(s + p)⊗t₁ᵤ pseudo-Jahn–Teller model: lowest level of a sector

A level |s⟩ (σz = −1) and three degenerate levels |i⟩ (σz = +1) are mixed by three degenerate vibrations aᵢ. Their number of quanta, N = Σaᵢ†aᵢ, has no cut-off, and in units of one quantum
H = N + 0.5σz + 0.8Σᵢ(|s⟩⟨i| + |i⟩⟨s|)(aᵢ + aᵢ†).
Enclose the lowest energy E among the states that H connects to |s⟩ with no quanta.

Bounds are rounded outwards (lower ones down, upper ones up). Gaps, misses and percentage errors come from the printed numbers.

Rotations and reflections leave one state for each N: (Σaᵢ†²)ʲ on the starting state for N = 2j, and Σaᵢ†|i⟩⟨s| on that for N = 2j+1. Raising an |s⟩ state gives Σaᵢaᵢ† = N + 3 as the squared norm, and lowering it gives N. In this chain d(n) = ⟨n|H|n⟩ and β(n) = ⟨n−1|H|n⟩², counting sites from 0.
d(2j) = 2j − 0.5, β(2j) = 0.64(2j).
d(2j+1) = (2j+1) + 0.5 = 2j + 1.5, β(2j+1) = 0.64(2j+3).
Thus d = −0.5, 1.5, 1.5, 3.5, 3.5, 5.5, 5.5, 7.5, … and β = 0, 1.92, 1.28, 3.2, 2.56, 4.48, 3.84, 5.76, ….

For any weight q > 0, a link can lower the energy by at most qψ(n)² + (β/q)ψ(n−1)², by a completed square. So H ≥ diag R, with R(n) = d(n) − q(n) − β(n+1)/q(n+1) and q(0) = 0. The weights q(2j) = 0.64(2j) and q(2j+1) = 0.64(2j+3) give
R(2j) = 2j − 0.5 − 0.64(2j) − 1 = 0.72j − 1.5,
R(2j+1) = 2j + 1.5 − 0.64(2j+3) − 1 = 0.72j − 1.42.
So R = −1.5, −1.42, −0.78, −0.7, −0.06, … and E ≥ R(0) = −1.5.

Now keep sites 0 to 5 exact. For the tail, q(2j) = 0.8(2j) and q(2j+1) = 0.8(2j+3) give
R(2j) = 2j − 0.5 − 0.8(2j) − 0.8 = 0.4j − 1.3,
R(2j+1) = 2j + 1.5 − 0.8(2j+3) − 0.8 = 0.4j − 1.7.
Beyond site 5, R(n) ≥ R(7) = −0.5 ≥ x = −1.356, so there the pivots of H − x, eliminated inwards by p(n) = d(n) − x − β(n+1)/p(n+1), are at least q(n). From q(6) = 4.8, rounding down:
p(5): 6.856 − 3.84/4.8 → 6.056
p(4): 4.856 − 4.48/6.056 → 4.116
p(3): 4.856 − 2.56/4.116 → 4.234
p(2): 2.856 − 3.2/4.234 → 2.1
p(1): 2.856 − 1.28/2.1 → 2.246
p(0): 0.856 − 1.92/2.246 → 0.001
All are positive, so E ≥ −1.356. The state ψ = (50, −31, 17, −7, 3, −1) has Σψ² = 3809 and Σdψ² = −1250 + 1441.5 + 433.5 + 171.5 + 31.5 + 5.5 = 833.5, and the links subtract 2(1550√1.92 + 527√1.28 + 119√3.2 + 21√2.56 + 3√4.48) ≥ 5993.5, so ⟨H⟩ ≤ (833.5 − 5993.5)/3809 ≤ −1.354.

The coupling lowers the level by S = d(0) − E ≈ 0.855. Each row is a separate certificate, whose pivots keep more digits than the worked ones.
last site kept | lower (pivots) | upper (chain cut there) | gap/S | time
1 | −1.41 | −1.20 | 0.25 | 3 ms
2 | −1.359 | −1.313 | 0.054 | 3 ms
4 | −1.3553 | −1.3539 | 0.0016 | 3 ms
5 | −1.35511 | −1.35494 | 2.0e-4 | 3 ms
7 | −1.3550658 | −1.3550642 | 1.9e-6 | 3 ms
9 | −1.3550653910 | −1.3550653833 | 9.0e-9 | 3 ms

The bound −1.5 misses by 17% of S, of which 60% is ⟨R⟩ − R(0) and 40% the dropped squares. Uncertified, ⟨N⟩ ≈ 0.446 and ⟨σz⟩ ≈ −0.471.

Second-order perturbation theory about site 0 gives −0.5 − 1.92/2 ≈ −1.460, which is too low by 12% of S. Fourth order adds (1.92/2²)(1.92/2 − 1.28/2) ≈ 0.154, and the sum, −1.306, is too high by 5.7% of S.

With the couplings scaled by λ, new round weights, and the miss and S taken from each row's upper bound:
λ | bound from the least R | E | its miss/S
0.25 | −0.56250 | [−0.55942, −0.55941] | 5.2%
0.5 | −0.7500 | [−0.7315, −0.7314] | 8.0%
1.5 | −2.3400 | [−2.2765, −2.2764] | 3.6%
2 | −3.700 | [−3.469, −3.468] | 7.8%
3 | −6.960 | [−6.724, −6.723] | 3.8%